Tsirelson's bound for a Bell operator with 5 + 5 observables

Hermitian operators Aᵢ on one system and Bⱼ on another all square to 1. Let E₀ be the least mean of H over all such operators and all states. Does the bound for numbers ±1 still hold?
  (a) H = A₁(B₁ + 2B₂ + 2B₃ + B₄) + A₂(2B₁ − B₂ + 2B₄) + A₃(B₁ − B₂ + 2B₄ + 2B₅) + A₄(2B₁ + B₃ − 2B₄ − B₅) + A₅(2B₁ + 2B₄ − B₅)
  (b) H = A₁(B₁ + 2B₂ + 2B₃ + 3B₄) + A₂(B₁ − 3B₂ + B₄) + A₃(B₁ + B₂ + 3B₄ + 3B₅) + A₄(2B₁ + B₃ + 2B₄ + 2B₅) + A₅(3B₁ + 2B₄ − 3B₅)
  (c) H = A₁(2B₁ + 2B₂ + B₃ + 2B₄) + A₂(B₁ − B₂ + 2B₄) + A₃(2B₁ − 2B₂ − B₄ − B₅) + A₄(B₁ + B₃ + 2B₄ − B₅) + A₅(B₁ + 2B₄ − 2B₅)

Bounds are rounded outwards (lower ones down, upper ones up). Percentages come from the rounded numbers as printed.

(a) Write H = Σ AᵢCᵢ. With numbers ±1, the best A's give −Σ|Cᵢ|, and B₁ = 1 loses nothing. The signs of the B's give Σ|Cᵢ| = 16 for +++++, 16 for ++++−, 10 for +++−+, 16 for +++−−, 14 for ++−++, 10 for ++−+−, 4 for ++−−+, 10 for ++−−−, 16 for +−+++, 16 for +−++−, 8 for +−+−+, 10 for +−+−−, 18 for +−−++, 14 for +−−+−, 10 for +−−−+, 12 for +−−−−. So classically H ≥ −18.

For operators, with braces for anticommutators,
  C₁² = 10 + 2{B₁, B₂} + 2{B₁, B₃} + {B₁, B₄} + 4{B₂, B₃} + 2{B₂, B₄} + 2{B₃, B₄}
  C₂² = 9 − 2{B₁, B₂} + 4{B₁, B₄} − 2{B₂, B₄}
  C₃² = 10 − {B₁, B₂} + 2{B₁, B₄} + 2{B₁, B₅} − 2{B₂, B₄} − 2{B₂, B₅} + 4{B₄, B₅}
  C₄² = 10 + 2{B₁, B₃} − 4{B₁, B₄} − 2{B₁, B₅} − 2{B₃, B₄} − {B₃, B₅} + 2{B₄, B₅}
  C₅² = 9 + 4{B₁, B₄} − 2{B₁, B₅} − 2{B₄, B₅}
Weights are chosen roughly in proportion to 1/√⟨Cᵢ²⟩ at a numerical minimum of ⟨H⟩. The anticommutators cancel or fit into squares: W = 3C₁² + 3C₂² + 3C₃² + 4C₄² + 4C₅² = 163 − 3{B₁, B₂} + 14{B₁, B₃} + 21{B₁, B₄} − 10{B₁, B₅} + 12{B₂, B₃} − 6{B₂, B₄} − 6{B₂, B₅} − 2{B₃, B₄} − 4{B₃, B₅} + 12{B₄, B₅} = 275 − [(1/5)(5B₁ + 3B₂ + 2B₃ − 6B₄ + 10B₅)² + (1/21)(21B₁ − 16B₃ − 15B₄)² + (2/3115)(168B₂ − 123B₃ + 89B₄)² + (1/623)(7B₂ + 6B₃)² + (5/21)B₃²] ≤ 275. As ⟨AᵢCᵢ⟩² ≤ ⟨Cᵢ²⟩, Cauchy–Schwarz gives ⟨H⟩² ≤ (1/3 + 1/3 + 1/3 + 1/4 + 1/4)·275 = 825/2, and E₀ ≥ −5√66/2 ≥ −20.3101.

In a singlet, spin components along unit vectors a and b have the mean product −a·b, so an Aᵢ along Cᵢ gives minus its length. With Pauli matrices Z and X, take B₁ = Z, B₂ = X, B₃ = (3/5)Z + (4/5)X, B₄ = (4/5)Z − (3/5)X, B₅ = −X. Then
  C₁ = 3Z + 3X, of length 3√2
  C₂ = (18/5)Z − (11/5)X, of length √445/5
  C₃ = (13/5)Z − (21/5)X, of length √610/5
  C₄ = Z + 3X, of length √10
  C₅ = (18/5)Z − (1/5)X, of length √13
and ⟨H⟩ ≤ −20.1691, which breaks the classical bound.

Hence −20.3101 ≤ E₀ ≤ −20.1691, a gap of 6.5% of the trial state's violation of the classical bound (20.1691 − 18 = 2.1691).

(b) The signs of the B's give Σ|Cᵢ| = 26 for +++++, 22 for ++++−, 12 for +++−+, 14 for +++−−, 20 for ++−++, 16 for ++−+−, 10 for ++−−+, 16 for ++−−−, 24 for +−+++, 20 for +−++−, 10 for +−+−+, 16 for +−+−−, 18 for +−−++, 14 for +−−+−, 12 for +−−−+, 22 for +−−−−. So classically H ≥ −26.

For operators,
  C₁² = 18 + 2{B₁, B₂} + 2{B₁, B₃} + 3{B₁, B₄} + 4{B₂, B₃} + 6{B₂, B₄} + 6{B₃, B₄}
  C₂² = 11 − 3{B₁, B₂} + {B₁, B₄} − 3{B₂, B₄}
  C₃² = 20 + {B₁, B₂} + 3{B₁, B₄} + 3{B₁, B₅} + 3{B₂, B₄} + 3{B₂, B₅} + 9{B₄, B₅}
  C₄² = 13 + 2{B₁, B₃} + 4{B₁, B₄} + 4{B₁, B₅} + 2{B₃, B₄} + 2{B₃, B₅} + 4{B₄, B₅}
  C₅² = 22 + 6{B₁, B₄} − 9{B₁, B₅} − 6{B₄, B₅}
Then W = 2C₁² + 4C₂² + 2C₃² + 2C₄² + 3C₅² = 212 − 6{B₁, B₂} + 8{B₁, B₃} + 42{B₁, B₄} − 13{B₁, B₅} + 8{B₂, B₃} + 6{B₂, B₄} + 6{B₂, B₅} + 16{B₃, B₄} + 4{B₃, B₅} + 8{B₄, B₅} = 374 − [(2/7)(3B₁ + 7B₂ − 4B₃ − 3B₄ − 3B₅)² + (1/84)(−8B₁ + 48B₃ − 34B₄ − 13B₅)² + (1/780)(172B₁ − 190B₄ + 65B₅)² + (2/117)(−5B₁ + 9B₄)² + (14/45)B₁²] ≤ 374. So ⟨H⟩² ≤ (1/2 + 1/4 + 1/2 + 1/2 + 1/3)·374 = 4675/6, and E₀ ≥ −27.9136.

Take B₁ = Z, B₂ = X, B₃ = (3/5)Z + (4/5)X, B₄ = (4/5)Z + (3/5)X, B₅ = X. Then
  C₁ = (23/5)Z + (27/5)X, of length √1258/5
  C₂ = (9/5)Z − (12/5)X, of length 3
  C₃ = (17/5)Z + (29/5)X, of length √1130/5
  C₄ = (21/5)Z + 4X, of length 29/5
  C₅ = (23/5)Z − (9/5)X, of length √610/5
and ⟨H⟩ ≤ −27.5563, which breaks the classical bound.

Hence −27.9136 ≤ E₀ ≤ −27.5563, a gap of 23% of the trial state's violation of the classical bound (27.5563 − 26 = 1.5563).

(c) The signs of the B's give Σ|Cᵢ| = 15 for +++++, 19 for ++++−, 9 for +++−+, 9 for +++−−, 11 for ++−++, 15 for ++−+−, 9 for ++−−+, 7 for ++−−−, 13 for +−+++, 21 for +−++−, 9 for +−+−+, 9 for +−+−−, 9 for +−−++, 17 for +−−+−, 13 for +−−−+, 11 for +−−−−. So classically H ≥ −21.

For operators,
  C₁² = 13 + 4{B₁, B₂} + 2{B₁, B₃} + 4{B₁, B₄} + 2{B₂, B₃} + 4{B₂, B₄} + 2{B₃, B₄}
  C₂² = 6 − {B₁, B₂} + 2{B₁, B₄} − 2{B₂, B₄}
  C₃² = 10 − 4{B₁, B₂} − 2{B₁, B₄} − 2{B₁, B₅} + 2{B₂, B₄} + 2{B₂, B₅} + {B₄, B₅}
  C₄² = 7 + {B₁, B₃} + 2{B₁, B₄} − {B₁, B₅} + 2{B₃, B₄} − {B₃, B₅} − 2{B₄, B₅}
  C₅² = 9 + 2{B₁, B₄} − 2{B₁, B₅} − 4{B₄, B₅}
Then W = 2C₁² + 3C₂² + 3C₃² + 2C₄² + 2C₅² = 106 − 7{B₁, B₂} + 6{B₁, B₃} + 16{B₁, B₄} − 12{B₁, B₅} + 4{B₂, B₃} + 8{B₂, B₄} + 6{B₂, B₅} + 8{B₃, B₄} − 2{B₃, B₅} − 9{B₄, B₅} = 218 − [(1/5)(7B₁ + 5B₂ − 4B₃ − 8B₄ − 6B₅)² + (3/160)(−8B₁ − 24B₃ + 32B₄ − B₅)² + (1/16)(−16B₁ + 4B₃ − 13B₅)² + (1/128)(32B₁ + 29B₅)² + (83/128)B₅²] ≤ 218. So ⟨H⟩² ≤ (1/2 + 1/3 + 1/3 + 1/2 + 1/2)·218 = 1417/3, and E₀ ≥ −21.7333.

Take B₁ = Z, B₂ = −(5/13)Z − (12/13)X, B₃ = (12/13)Z − (5/13)X, B₄ = (12/13)Z − (5/13)X, B₅ = −Z. Then
  C₁ = 4Z − 3X, of length 5
  C₂ = (42/13)Z + (2/13)X, of length 2√442/13
  C₃ = (37/13)Z + (29/13)X, of length √2210/13
  C₄ = (62/13)Z − (15/13)X, of length √4069/13
  C₅ = (63/13)Z − (10/13)X, of length √4069/13
and ⟨H⟩ ≤ −21.6642, which breaks the classical bound.

Hence −21.7333 ≤ E₀ ≤ −21.6642, a gap of 10% of the trial state's violation of the classical bound (21.6642 − 21 = 0.6642).